Weighted clusters for the spin-1 bilinear-biquadratic model on the quartz net, b = 1.5

Spins 1 sit on the infinite quartz net (a chiral four-coordinated net). Its 3D cell has three sites (A1 to A3), and A2(−1,−1,0) is A2 shifted by (−1,−1,0) cells. Each cell's six bonds are equivalent, with J = 1: A1–A2, A1–A2(−1,−1,0), A1–A3(0,0,1), A1–A3(0,−1,1), A2–A3, A2–A3(1,0,0).
H = Σ J [Sᵢ·Sⱼ + b (Sᵢ·Sⱼ)²] counts each bond once, with b = 1.5 and ħ = 1. Bound the ground-state energy per site, e.

Bounds are rounded outwards (lower ones down, upper ones up), and a tiny safety margin can shift even round values. Unless stated otherwise, gaps and percentages come from the printed numbers.

Let c be the mean of ⟨S·S⟩ over the bonds and q that of ⟨(S·S)²⟩ over the bonds. Then e = 2c + 3q. One bond has S·S = −2, −1, 1 at total spin 0, 1, 2, with levels 4, 0.5, 2.5. Term by term, e ≥ 2 × 0.5 = 1.0000.

Any state bounds e from above. These repeat a unit along the given cell vectors, perhaps with commuting or disjoint gates on top, so that interval arithmetic can evaluate them on the infinite lattice.
optimized unit | repeated by | e ≤
three unentangled spins | (1,0,0) (0,1,0) (0,0,1) | 3 + 10⁻⁶
one 9-site cluster | (1,1,−1) (1,0,1) (0,1,1) | 2.6731
two 9-site clusters joined by four 3-site and three 2-site gates | (2,0,−1) (1,2,0) (1,0,1) | 2.5637

For Anderson's cluster bound, spread one cell's total couplings, 6 for c and 9 for q, over the matching terms in a cluster, to make an operator W. Averaged over its symmetry copies, ⟨W⟩ = 3e in the ground state, so e ≥ λ/3 for its lowest eigenvalue λ. The weights can be tuned, and other terms added with weights that cancel over equivalent places, since neither changes that average. These are six of 34 clusters tried with tuned weights, each the best trade-off of bound and simplicity in its size range, except V, picked as a weaker contrast:
I, A1 with three of its four neighbours: A1, A2(−1,−1,0), A2, A3(0,−1,1)
II, A1 with its four neighbours: A1, A2, A3(0,0,1), A2(−1,−1,0), A3(0,−1,1)
III, A1 with its four neighbours and two further sites: A1, A2(−1,−1,0), A2, A3(0,−1,1), A3(0,0,1), A2(−1,−1,1), A3(0,−1,0)
IV, a bond with its six neighbours: A1, A2, A3, A3(0,0,1), A1(1,1,0), A2(−1,−1,0), A3(1,0,0), A3(0,−1,1)
V, an octagon: A1, A2, A3(1,0,0), A2(1,0,0), A1(1,0,0), A2(0,−1,0), A3(0,−1,0), A2(−1,−1,0)
VI, a bond with its six neighbours and two further sites: A1, A2, A3, A3(0,0,1), A1(1,1,0), A2(−1,−1,0), A3(1,0,0), A3(0,−1,1), A3(0,−1,0), A3(1,0,1)

The table has certified lower bounds on e, with the number of free weights in brackets. The gap is from a row's best bound to the best trial state's energy, relative to 1.4363, that state's depth below the infinite-temperature energy 4.
cluster | sites | bonds | equal weights | tuned weights | added pair terms | added four-site terms | gap | seconds
I | 4 | 3 | 1.7230 | 1.7230 (4) | none free | none free | 59% | <0.1
II | 5 | 4 | 1.9999 | none free | none free | none free | 39% | <0.1
III | 7 | 6 | 1.7531 | 2.0384 (4) | 2.0510 (8) | 2.0511 (11) | 36% | 0.6
IV | 8 | 7 | 1.9814 | 2.1068 (6) | 2.1351 (12) | 2.1381 (21) | 30% | 1
V | 8 | 8 | 1.6990 | 1.6990 (2) | 1.6990 (4) | none free | 60% | 0.2
VI | 10 | 9 | 1.8130 | 2.1103 (8) | 2.1420 (26) | not run | 29% | 42
On VI, tuned weights close 40% of the gap from 1.8130 and added pair terms 4.2%. The 7 sites of III beat the 8 of V by 0.3521.

Number the sites of IV from 1 to 8. Each row's terms share its weight evenly.
for | terms | equal weight | mean in a ground state of that W | tuned weight
c | 1–2 | 6/7 | −0.144 | 1.74
c | 1–4, 2–3 | 12/7 | −0.660 | 1.42
c | 1–6, 2–5 | 12/7 | −0.660 | 1.42
c | 1–8, 2–7 | 12/7 | −0.660 | 1.42
q | 1–2 | 9/7 | 1.150 | 2.71
q | 1–4, 2–3 | 18/7 | 1.035 | 2.1
q | 1–6, 2–5 | 18/7 | 1.035 | 2.09
q | 1–8, 2–7 | 18/7 | 1.035 | 2.1
Equal weights let c be −0.660 on 1–8 but −0.144 on the equivalent 1–2. Tuning gives these two terms the weights 0.71 and 1.7, and both means become −0.511 in a mixture of the tuned W's lowest states. For total Sᶻ = 0, 1, 2, 3, 4, W's lowest levels are 6.3179, 6.3179, 6.3291, 6.4243, 6.6264, and no other sector goes below the least of them. With these rounded weights, interval Cholesky factorization proves W ≥ 6.3179, so e ≥ 2.1059. The table's 2.1068 comes from a separate certificate, with the weights tuned to seven decimals.

That optimum still tells apart operators that the lattice makes equivalent. Added terms equalize the sets (a), (b) and (c) in turn, each the best of up to four tried, using three of the six further free weights.
set | added terms | mean just before its turn | weight
(a) | S·S on 1–3, 2–4 | 0.009 | 0.097
(a) | S·S on 5–7, 6–8 | −0.331 | −0.097
(b) | S·S on 1–5, 2–6 | 0.006 | 0.097
(b) | S·S on 3–7, 4–8 | −0.505 | −0.097
(c) | S·S on 1–7, 2–8 | −0.078 | 0.097
(c) | S·S on 3–5, 4–6 | −0.785 | −0.097
The eight earlier weights are now 1.694, 1.435, 1.435, 1.436, 1.884, 2.372, 2.372, 2.372. With this rounding, W ≥ 6.4013, so e ≥ 2.1337, a gain of 0.0278. With unrounded weights, the three steps bring 11%, 48% and 41% of the gain. The table's 2.1351 comes from a separate certificate, with all twelve free weights tuned to seven decimals.

The best lower bound is the table's entry for VI with added pair terms, whose certificate isn't printed. So 2.1420 ≤ e ≤ 2.5637, which is 0.4363 to 0.8580 below the unentangled state's 3. Diagonalizing 12 sites with periods (1,2,0) (1,0,1) (1,0,−1) gives an uncertified 2.1796.
uncertified mean | optimum of cluster VI | best trial state | difference × coefficient in e
c | −0.5138 | −0.3267 | 0.3742
q | 1.0566 | 1.0723 | 0.0471
The last column adds up to 0.4213, which differs from cluster VI's gap of 0.4217 owing to rounding.

Retuning cluster IV, without added terms, at other values of b gives these bounds, beside its uncertified means:
b | e ≥ | c | q
0 | −2.5001 | −1.25 | 2.29
0.5 | −0.3062 | −1.19 | 2.07
1 | 1.0260 | −0.62 | 1.13
2 | 3.1375 | −0.47 | 1.02
2.5 | 4.1545 | −0.46 | 1.01
3.5 | 6.1730 | −0.44 | 1.01
Used as a trial state at another b, the original ground state has energy e + (2q)(b − 1.5), which can't be below that row's bound. Since e ≤ 2.5637, b = 0.5 gives q ≤ (−0.3062 − 2.5637)/(−2) ≤ 1.435.